The 3dδ level of BHe⁶⁺ at R = 0.6 bohr

An electron in ℝ³ has H = −½Δ − 5/r_A − 2/r_B in atomic units, with A and B fixed 0.6 apart. In ξ = (r_A+r_B)/0.6 and η = (r_B−r_A)/0.6, 3dδ has axial angular momentum m = 2, no node in ξ and no node in η. We enclose the 3dδ eigenvalue E.

Bounds are rounded outwards (lower ones down, upper ones up). Gaps and percentages come from the printed numbers, unless stated otherwise.

At R = 0 the level is the 3d state of charge 7, at −49/18. At large R, 3dδ becomes A's n = 3 parabolic state with n₁ = 0, n₂ = 0, at −25/18. The united-atom series −49/18 + (28/81)R² estimates −2.598, without proof.

With E = −(50/9)p², 2r_Ar_B(H−E) splits into
X = −∂(ξ²−1)∂ + 4/(ξ²−1) + p²(ξ²−1) − 4.2ξ on ξ > 1 and Y = −∂(1−η²)∂ + 4/(1−η²) + p²(1−η²) − 1.8η on |η| < 1.
Let α be X's lowest eigenvalue, and β Y's lowest. Both grow with p, and they cancel at the p of 3dδ. So any p and λ with α ≥ λ ≥ −β prove E ≥ −(50/9)p², and the reverse inequalities prove the reverse.

For a lower bound take p = 0.69 and λ = −6.3, and put ν = 4.2/2p = 70/23 and x = 1.38(ξ−1). Expand in Laguerre functions, f = x e^(−x/2) Σ cₖLₖ⁽²⁾(x), whose squared norms go as the binomials C(k+2,2). X is the diagonal 2.76(k+3/2) − ν(ν−1) − 4.2, plus D†D with D = x d/dx + x/2 − 47/23, minus 2.76/(x+2.76). D†D is a sum of squares that link neighbouring k. The last term is −1 plus more squares, since f²x/(x+2.76) is the minimum of (f−d)² + xd²/2.76 over a second series d with coefficients dₖ. Dropping the squares that reach k ≥ 2 can only lower X + 6.3. It leaves a diagonal tail ≥ 4.54 and this form, exact in the proof and rounded here:
−0.9793c₀² + 5.342c₁² + (1.043c₀ + 3c₁)² + (c₀ − d₀)² + 3(c₁ − d₁)² + 1.087(d₀ − d₁)².
Gaussian elimination, here and below on the exact form, gives the pivots 2.09 (d₀), 0.630 (c₀), 3.09 (d₁), 1.74 (c₁). Each negative one counts an eigenvalue under λ, and with no negative pivot, α ≥ −6.3.

On series Σ (2l+1)uₗPₗ⁽²⁾(η) of associated Legendre functions, Y − 6.3 has the form Σ C(l+2,4)[(2l+1)(l²+l−8.1)uₗ² + 1.8(l+3)(uₗ−uₗ₊₁)² + 0.4761(l+3)(l+4)(uₗ−uₗ₊₂)²/(2l+3)]. Dropping the squares that reach l ≥ 6 leaves a tail ≥ 33.9 and this symmetric 4×4 band matrix:
l | diagonal | to l+1 | to l+2 | pivot
2 | 0.5404 | −9 | −2.040 | 0.540
3 | 210.6 | −54 | −11.11 | 60.7
4 | 1852 | −189 | – | 1716
5 | 8632 | – | – | 8605
With no negative pivot, β ≥ 6.3 and E ≥ −(50/9)(0.69)² ≥ −2.645.

For an upper bound keep every square, but set the coefficients with k ≥ 2 or l ≥ 6 to zero, which can only raise α and β. At p = 0.685, λ = −6.35 and ν = 420/137, X + 6.35 gives
−1.073c₀² + 5.002c₁² + (1.066c₀ + 3c₁)² + 3(0.06569c₁)² + (c₀ − d₀)² + 3(c₁ − d₁)² + 1.095(d₀ − d₁)² + 4.380d₁²,
which is about −0.23 at (d₀, c₀, d₁, c₁) = (3, 6, 0, −1), so α < −6.35. Y − 6.35 gives Σ C(l+2,4)[(2l+1)(l²+l−8.15)uₗ² + 1.8(l+3)(uₗ−uₗ₊₁)² + 0.469225(l+3)(l+4)(uₗ−uₗ₊₂)²/(2l+3)], which is about −2.6 at (u₂, u₃, u₄, u₅) = (15, 1, 0, 0). So β < 6.35 and E < −2.606.

Keeping N Laguerre and L Legendre terms, and tuning p, gives these bounds on E. The spreads are the distances between the two bounds on α, and on β, at the true p.
N | L | α spread | β spread | lower | upper | gap/(−E) | time
0 | 0 | – | – | −3.78 | none | – | 6 ms
2 | 2 | 0.0006 | 0.4 | −2.76 | −2.61 | 5.7% | 7 ms
2 | 4 | 0.0006 | 4×10⁻⁵ | −2.61900 | −2.61882 | 0.0069% | 6 ms
3 | 4 | 2×10⁻⁵ | 4×10⁻⁵ | −2.618896 | −2.618877 | 0.00073% | 6 ms
4 | 6 | 2×10⁻⁶ | 7×10⁻¹⁰ | −2.61888052 | −2.61887994 | 2.2×10⁻⁵% | 7 ms
5 | 6 | 3×10⁻⁷ | 7×10⁻¹⁰ | −2.618880203 | −2.618880118 | 3.2×10⁻⁶% | 7 ms
The first row, with no squares, solves 6p + 2.1/p − 4.41/p² = 1. With long cuts but one whole group of squares omitted, the bound is −3.22 without 1.8(1−η) (23% too low), −2.80 without the differences of the dₖ (6.9% too low), −2.78 without D†D (6.2% too low) and −2.75 without p²(1−η²) (5.0% too low). The estimate −2.598 was 0.80% too high.

Uncertified, the eigenfunctions of X and Y for 3dδ have ⟨ξ⟩ = 4.066, ⟨ξ²⟩ = 19.06, ⟨η⟩ = 0.087 and ⟨η²⟩ = 0.149. So ⟨1/r_A⟩ = (10/3)(4.066 + 0.087)/(19.06 − 0.149) = 0.732, ⟨1/r_B⟩ = (10/3)(4.066 − 0.087)/(19.06 − 0.149) = 0.701. Their unrounded values give ⟨−½Δ⟩ = 2.44 and, by the virial theorem, dE/dR = 0.29.

Changing B's charge at R = 0.6, cuts that reach a gap of 0.01% before rounding give:
Z_B | p | N | L | E
0 | 0.50 | 2 | 4 | [−1.3889, −1.3888]
0.5 | 0.55 | 2 | 4 | [−1.6636, −1.6635]
1 | 0.59 | 2 | 4 | [−1.9604, −1.9602]
1.5 | 0.64 | 2 | 4 | [−2.2790, −2.2788]
2 | 0.69 | 2 | 4 | [−2.6190, −2.6188]
2.5 | 0.73 | 2 | 4 | [−2.9803, −2.9799]
3 | 0.78 | 3 | 4 | [−3.3622, −3.3621]
The lowest m = 2 level is concave in Z_B, with slope −⟨1/r_B⟩, so the chords beside 2 prove 0.679 ≤ ⟨1/r_B⟩ ≤ 0.723.